Bounds from concavity in the Kondo–Heisenberg model on the dimerized chain at n = 1/2

Spin-½ electrons move on an infinite one-dimensional lattice with sites A and B in each cell. Each site i also has a localized spin ½, labelled i′. Each cell's bonds, with the far end's cell offset in brackets, are of two types:
  α (strong): A–B, with t = 1, J′ = 1
  β (weak): B–A(1), with t = 0.3, J′ = 0.09
Each site has two bonds.

  H = Σ_bonds [−t T_ij + J′ S_i′·S_j′] + Σ_sites J_K S_i·S_i′,

with T_ij = Σ_σ (c†_iσ c_jσ + h.c.), n_i = n_i↑ + n_i↓ and S_i the spin at i. Here J_K = 1. There are n = 1/2 electrons per site, or 1 per cell, and e is the ground-state energy per site. What do energy bounds at other values of J_K prove about w = ⟨∂H/∂J_K⟩ per site, in any ground state at J_K = 1?

Bounds on e and w are rounded outwards (lower ones down, upper ones up). Gaps come from the printed numbers.

Here w = ⟨S_i·S_i′⟩, averaged over equivalent terms. The ground state at J_K = 1 is a trial state at any other J_K, so e(J_K) ≤ e(1) + (J_K − 1)w. A lower bound at a larger J_K therefore limits w from below, and one at a smaller J_K from above.

Lower bounds come from Anderson's argument. In a symmetry-averaged state equivalent terms have equal means, so one cell of H − μ Σ n_i has the same mean as any cluster operator h with the same total coefficient for each type of term. That mean is at least the lowest level of h over all particle numbers. All sites are equivalent. The coefficients are optimized on the sites A0 B0 A1, and then on A0 B0 A1 B1 A2, there with T_ij and S_i·S_j allowed on further pairs, in 4 s a point. Sites are named by position, so B1 is site B of cell 1. Upper bounds are from matrix-product states of bond dimension up to 56. The gap between the two is given relative to the energy that the upper bound gains over uncorrelated sites, filled at random so as to minimize just the on-site terms.

At J_K = 1, with sites numbered from 1 as listed, the coefficients on three sites, at μ = −1.38, round to
  h = −T_12 − 0.3 T_23 + 0.85 S_1·S_1′ + 1.12 S_2·S_2′ + 0.03 S_3·S_3′ + S_1′·S_2′ + 0.09 S_2′·S_3′ + 1.07 n_1 + 1.39 n_2 + 0.3 n_3.
With 0, 1, 2, … electrons the lowest levels are about −0.752, −0.750, −0.747, −0.36, 0.07, 2.39, 4.77. The proved minimum gives e ≥ [−0.7516 − 1.38]/2 = −1.0658. A separate certificate, not shown, has less rounded coefficients, and its own minimum over all particle numbers gives −1.0643.

At J_K = 2, the coefficients on three sites, at μ = −1.68, round to
  h = −T_12 − 0.3 T_23 + 1.76 S_1·S_1′ + 2.1 S_2·S_2′ + 0.14 S_3·S_3′ + S_1′·S_2′ + 0.09 S_2′·S_3′ + 1.36 n_1 + 1.71 n_2 + 0.29 n_3.
The levels are about −0.752, −0.748, −0.747, −0.48, 0.004, 2.90, 5.97. The proved minimum gives e ≥ [−0.7516 − 1.68]/2 = −1.2158. A separate certificate with less rounded coefficients gives −1.2138.

The table's other lower bounds, including all those on 5 sites, come from separate certificates that are not shown. Unless stated otherwise, what follows uses the better lower bound in each row.
J_K | lower bound, 3 sites | lower bound, 5 sites | upper bound | uncorrelated sites | gap
0 | −1.0258 | −1.0004 | – | – | –
0.25 | −1.0278 | −1.0024 | – | – | –
0.5 | −1.0343 | −1.0087 | −0.9884 | −0.1875 | 2.5%
0.75 | −1.0462 | −1.0202 | – | – | –
1 | −1.0643 | −1.0378 | −1.0177 | −0.3750 | 3.1%
1.5 | −1.1223 | −1.0953 | – | – | –
2 | −1.2138 | −1.1871 | −1.1705 | −0.7500 | 3.9%
3 | −1.4909 | −1.4665 | – | – | –
4 | −1.8347 | −1.8135 | – | – | –

The chords from J_K = 1 are:
  to 0: w ≤ (−1.0177 + 1.0004) ≤ −0.017
  to 0.25: w ≤ (−1.0177 + 1.0024)/0.75 ≤ −0.020
  to 0.5: w ≤ (−1.0177 + 1.0087)/0.5 ≤ −0.018
  to 0.75: w ≤ (−1.0177 + 1.0202)/0.25 ≤ 0.010
  to 1.5: w ≥ (−1.0953 + 1.0177)/0.5 ≥ −0.156
  to 2: w ≥ (−1.1871 + 1.0177) ≥ −0.170
  to 3: w ≥ (−1.4665 + 1.0177)/2 ≥ −0.225
  to 4: w ≥ (−1.8135 + 1.0177)/3 ≥ −0.266
So −0.156 ≤ w ≤ −0.020, from J_K = 1.5 and 0.25. The trial state has −0.085 (uncertified). With three sites the range is −0.197 to 0.009. The short chord to 0.75 is not the best, and over so small a step the gap 0.0201 amounts to 0.080 in w.

At J_K = 0.5 the best chords go to 1 and 0: w ≥ (−1.0378 + 0.9884)/0.5 ≥ −0.099 and w ≤ (−0.9884 + 1.0004)/0.5 ≤ 0.024, against −0.035 in the trial state.
At J_K = 2 the best chords go to 3 and 1.5: w ≥ (−1.4665 + 1.1705) ≥ −0.296 and w ≤ (−1.1705 + 1.0953)/0.5 ≤ −0.150, against −0.228 in the trial state.
Thus w falls by at least 0.051 from J_K = 0.5 to 2. Concavity also fills in the table: e(1.25) is at least the average of −1.0378 and −1.0953, so at least −1.0666, and at most −1.0177 + 0.25 × (−0.020) ≤ −1.0227.